Four pairs in 14 random-matrix levels, with constant pairing

A grain has 14 twofold levels at ε₁, …, ε₁₄ = 0, 0.4, 1.2, 2, 2.8, 3.9, 5.3, 6, 6.4, 8, 9.2, 10, 10.3, 13. With b_i† creating a pair in level i and n_i = b_i†b_i = 0 or 1, H = Σ 2ε_i n_i − Σ G_ij b_i†b_j, where G_ij = 0.3 for all i and j. Bound the lowest energy E of 8 electrons that are all paired (1,001 states).

Bounds are rounded outwards (lower ones down, upper ones up). Gaps come from the printed numbers.

The best single filling of four levels gives E ≤ 7.2 − 1.2 = 6. Second-order perturbation theory lowers that by 0.3²/1.6 + 0.3²/3.2 + 0.3²/3.8 + 0.3²/4.8 + … (40 terms) ≈ 0.397, to 5.603, which the bounds below show to be over E. ⟨H⟩ is linear in the positive matrix P_ij = ⟨b_i†b_j⟩ of trace 4, and a single pair's energies are ≥ −0.73, 0.52, 2.07, 3.69, …, so E ≥ 4·(−0.73) = −2.92. Yang's cap of 4·11/14 = 22/7 on P's eigenvalues gives E ≥ (22/7)·(−0.73) + (6/7)·0.52 ≥ −1.85.

Projected BCS gives E ≤ 5.339 and diagonalization gives E ≤ 5.310, a gain of 0.69 on the single filling, and gaps are shares of that. Minimizing ⟨H⟩ under more and more conditions that every state obeys (⪰ 0 marks a Gram matrix) gives lower bounds:
(1) P ⪰ 0, ⟨n_i⟩ ≤ 1 and Σ⟨n_i⟩ = 4 (105 moments, 40 ms): E ≥ 0.181, gap 743%. This optimum has |P(1,2)| = 1.00, above √((1 − ⟨n₁⟩)(1 − ⟨n₂⟩)) = √((1 − 1.00)(1 − 1.00)), which (2) forbids.
(2) Holes, ⟨b_i b_j†⟩ ⪰ 0 (105 moments, 40 ms): E ≥ 5.238, gap 10%.
(3) Positive density matrices for all 91 sets of two levels (196 moments, 0.2 s): E ≥ 5.238, no gain to these digits.
(4) ⟨n_i n_j⟩ ⪰ 0 and Σ_j ⟨n_i n_j⟩ = 4⟨n_i⟩ (196 moments, 0.3 s): E ≥ 5.283, gap 3.9%.
(5) The 28 matrices ⟨m b_i†b_j + (1 − m) b_j b_i†⟩ ⪰ 0, with m = n_k or 1 − n_k and i, j ≠ k (196 moments, 0.4 s): E ≥ 5.283, no gain to these digits.
(6) Both halves of (5) separately, with Σ_(k≠i,j) ⟨n_k b_i†b_j⟩ = 3 P_ij for i ≠ j (1,288 moments, 2 s): E ≥ 5.291, gap 2.8%.
At (5), dropping (2) gives 5.280, (3) gives 5.238 and (4) gives 5.259.

Some of the moments at some of these optima (uncertified), beside the trial states':
optimum | (1) | (2) | (4) | (6) | projected BCS | diagonalization
⟨n₁⟩ | 1.00 | 0.97 | 0.98 | 0.98 | 0.98 | 0.98
⟨n₂⟩ | 1.00 | 0.96 | 0.97 | 0.97 | 0.97 | 0.97
⟨n₃⟩ | 1.00 | 0.93 | 0.95 | 0.95 | 0.95 | 0.95
⟨n₄⟩ | 0.60 | 0.83 | 0.87 | 0.87 | 0.90 | 0.88
⟨n₅⟩ | 0.19 | 0.17 | 0.14 | 0.14 | 0.11 | 0.13
⟨n₆⟩ | 0.08 | 0.06 | 0.04 | 0.04 | 0.04 | 0.04
⟨n₇⟩ | 0.04 | 0.02 | 0.02 | 0.02 | 0.01 | 0.02
⟨n₈⟩ | 0.03 | 0.01 | 0.01 | 0.01 | 0.01 | 0.01
⟨n₁₄⟩ | 0.005 | 0.002 | 0.002 | 0.002 | 0.002 | 0.002
P(4,1) | 0.78 | 0.07 | 0.05 | 0.05 | 0.05 | 0.05
P(4,3) | 0.78 | 0.11 | 0.07 | 0.07 | 0.07 | 0.07
P(4,5) | 0.34 | 0.33 | 0.29 | 0.28 | 0.23 | 0.26
P(4,6) | 0.21 | 0.18 | 0.13 | 0.14 | 0.13 | 0.14
P(4,14) | 0.05 | 0.03 | 0.03 | 0.03 | 0.03 | 0.03
P's top eigenvalue | 4.00 | 1.38 | 1.28 | 1.28 | 1.25 | 1.26

So E is 5.291 to 5.310, with the lower bound from step (6), whose own certificate isn't printed. Other sectors are bounded by separate runs of step (6) and of the trial states. With levels 4 and 5 blocked by single electrons (energy 2 + 2.8) and three pairs in the rest, the total is 6.847 to 6.849. Breaking that pair changes the energy by 1.537 to 1.558, against 0.8 without interaction. With levels 3 and 5 blocked by single electrons (energy 1.2 + 2.8) and three pairs in the rest, the total is 7.617 to 7.620. Breaking that pair changes the energy by 2.307 to 2.329, against 1.6 without interaction.